A quantum dot of 16 unit cubes in three layers

Layer 1:
· · · ·
· A B ·
C D E ·

Layer 2:
· F G ·
· H I ·
· J K L

Layer 3:
· M N ·
· O P ·
· · · ·

Layers are stacked along z, with x to the right and y up the page. Bound the lowest eigenvalue λ of the continuum −∇² in the union of A to P, with ψ = 0 on its surface. Then bound the probabilities of some well-occupied cubes.

Bounds, including those on probabilities, are rounded outwards (lower ones down, upper ones up). Gaps and the probabilities' ranges come from the printed bounds.

Enlarging the dot lowers λ, so the enclosing 4×3×3 box gives λ ≥ π²(1/16 + 1/9 + 1/9) ≥ 2.810. The ball of the same volume 16, with a radius just under 1.5632, lies lower too (Faber–Krahn), so λ ≥ π²/1.5632² ≥ 4.038. Along a wall-to-wall chord of length ℓ, the kinetic energy is at least π²/ℓ² per unit probability. Summed over the axis-parallel chords through a point, 1/ℓ² is 1/9 + 1/9 + 1/4 = 17/36 in H, I, J and K; 1/9 + 1/4 + 1/4 = 11/18 in A, B, D, E, F, G, O and P; 1/4 + 1/4 + 1/4 = 3/4 in M and N; 1/9 + 1 + 1 = 19/9 in C and L. So λ ≥ 17π²/36 ≥ 4.660.

A plane section, which costs at least its own lowest level (certified separately), can replace two of the chords. Each cube then pays for its section and for the chord normal to it.

normal | sections and their lower bounds | a cheapest cube | λ ≥
x | ADFHJMO, BEGIKNP 3.68; C, L 19.73 | D: 3.68 + π²/9 | 4.77
y | ABHIOP 3.56; CDEJKL 4.49; FGMN 4.93 | H: 3.56 + π²/9 | 4.65
z | FGHIJKL 3.47; ABCDE 4.69; MNOP 4.93 | H: 3.47 + π²/9 | 4.56

The inscribed 2×2×2 box ABDEHIJK gives λ ≤ 3π²/4 ≤ 7.403. A better trial state mixes the normalized ground states of four boxes, each extended by zero: u₁ on ABDEHIJK (2×2×2, level 7.403), u₂ on FGHIMNOP (2×2×2, level 7.403), u₃ on ABHIOP (2×1×3, level 13.44) and u₄ on FGHIJK (2×3×1, level 13.44). Where they overlap, (∫uᵢuⱼ, ∫∇uᵢ·∇uⱼ) is (0.101, −0.250) for u₁u₂; (0.486, 2.94) for u₁u₃, u₁u₄, u₂u₃ and u₂u₄; (0.512, 2.40) for u₃u₄. These are rounded to the safe side, and ψ = 10u₁ + 10u₂ + u₃ + u₄ has ∫ψ² ≥ 262.104 and ∫|∇ψ|² ≤ 1697.48, so λ ≤ 6.477.

Hersch's method gives each shared face its own number p, and adds p∫ψ² over that face to the energy on one side and −p∫ψ² on the other, which changes nothing in total. Each cube then separates into intervals with these Robin coefficients at their ends (∞ at walls), and λ is at least the lowest cube's level. The table gives each interval's two coefficients and its ground state, with rounded constants and coordinates measured within the cube, and adds up the exact levels, each rounded down.

cube | x ends: ground state | y | z | level ≥
A | (∞, 0): sin(πx/2) | (0.1, ∞): sin(1.63(1−y)) | (∞, −0.8): sin(0.759z) | 2.46 + 2.66 + 0.57 = 5.69
B | (0, ∞): cos(πx/2) | (0.4, ∞): sin(1.79(1−y)) | (∞, −1): z | 2.46 + 3.20 = 5.66
C | (∞, −3.7): sinh(3.70x) | (∞, ∞): sin(πy) | (∞, ∞): sin(πz) | −13.66 + 9.86 + 9.86 = 6.06
D | (3.7, −0.1): sin(1.18x + 0.31) | (∞, −0.1): sin(1.50y) | (∞, −0.2): sin(1.43z) | 1.38 + 2.26 + 2.05 = 5.69
E | (0.1, ∞): sin(1.63(1−x)) | (∞, −0.4): sin(1.26y) | (∞, −0.5): sin(1.17z) | 2.66 + 1.59 + 1.35 = 5.60
F | (∞, 0): sin(πx/2) | (−1, ∞): (1−y) | (∞, 0.4): sin(1.79z) | 2.46 + 3.20 = 5.66
G | (0, ∞): cos(πx/2) | (−1, ∞): (1−y) | (∞, 0.4): sin(1.79z) | 2.46 + 3.20 = 5.66
H | (∞, 0): sin(πx/2) | (0.9, 1): cos(1.28y − 0.61) | (0.8, 1): cos(1.25z − 0.57) | 2.46 + 1.63 + 1.55 = 5.64
I | (0, ∞): cos(πx/2) | (0.7, 1): cos(1.21y − 0.52) | (1, 1): cos(1.31z − 0.65) | 2.46 + 1.47 + 1.70 = 5.63
J | (∞, 0): sin(πx/2) | (∞, −0.9): sin(0.542y) | (0.2, ∞): sin(1.69(1−z)) | 2.46 + 0.29 + 2.85 = 5.60
K | (0, 3.7): cos(1.25x) | (∞, −0.7): sin(0.921y) | (0.5, ∞): sin(1.84(1−z)) | 1.55 + 0.84 + 3.37 = 5.76
L | (−3.7, ∞): sinh(3.70(1−x)) | (∞, ∞): sin(πy) | (∞, ∞): sin(πz) | −13.66 + 9.86 + 9.86 = 6.06
M | (∞, 0): sin(πx/2) | (−0.4, ∞): sin(1.26(1−y)) | (−0.4, ∞): sin(1.26(1−z)) | 2.46 + 1.59 + 1.59 = 5.64
N | (0, ∞): cos(πx/2) | (−0.4, ∞): sin(1.26(1−y)) | (−0.4, ∞): sin(1.26(1−z)) | 2.46 + 1.59 + 1.59 = 5.64
O | (∞, 0): sin(πx/2) | (∞, 0.4): sin(1.79y) | (−1, ∞): (1−z) | 2.46 + 3.20 = 5.66
P | (0, ∞): cos(πx/2) | (∞, 0.4): sin(1.79y) | (−1, ∞): (1−z) | 2.46 + 3.20 = 5.66

Hence λ ≥ 5.60, set by E and J, which beats the planes' 4.77. Subdividing tightens this. Each row below uses the optimal p on its grid for the lower bound, and Rayleigh–Ritz with piecewise triquadratic functions for the upper one. Graded parts grow as 1:3:5 from both ends.

parts per side | numbers p | functions | lower | upper | gap/upper | time
1 | 25 | 55 | 5.67 | 6.23 | 9.0% | 10 ms
2 equal | 292 | 695 | 5.88 | 6.17 | 4.7% | 50 ms
4 equal | 2704 | 6799 | 6.01 | 6.15 | 2.3% | 0.8 s
4 graded | 2704 | 6799 | 6.034 | 6.135 | 1.6% | 0.8 s
6 graded | 9540 | 24455 | 6.079 | 6.130 | 0.83% | 7.7 s

Add a potential ±v where the ground state has probability P. As a trial state it gives λ(±v) ≤ λ ± vP, so with λ ≤ 6.130, Hersch's lower bounds on λ(+v) and λ(−v) confine P.

place | v | λ(+v) ≥ | λ(−v) ≥ | proved range of P | best trial state
I | 2 | 6.402 | 5.571 | 13.6% to 28.0% | 20.4%
H | 2 | 6.398 | 5.577 | 13.4% to 27.7% | 20.2%
K | 5 | 6.252 | 5.509 | 2.4% to 12.5% | 6.2%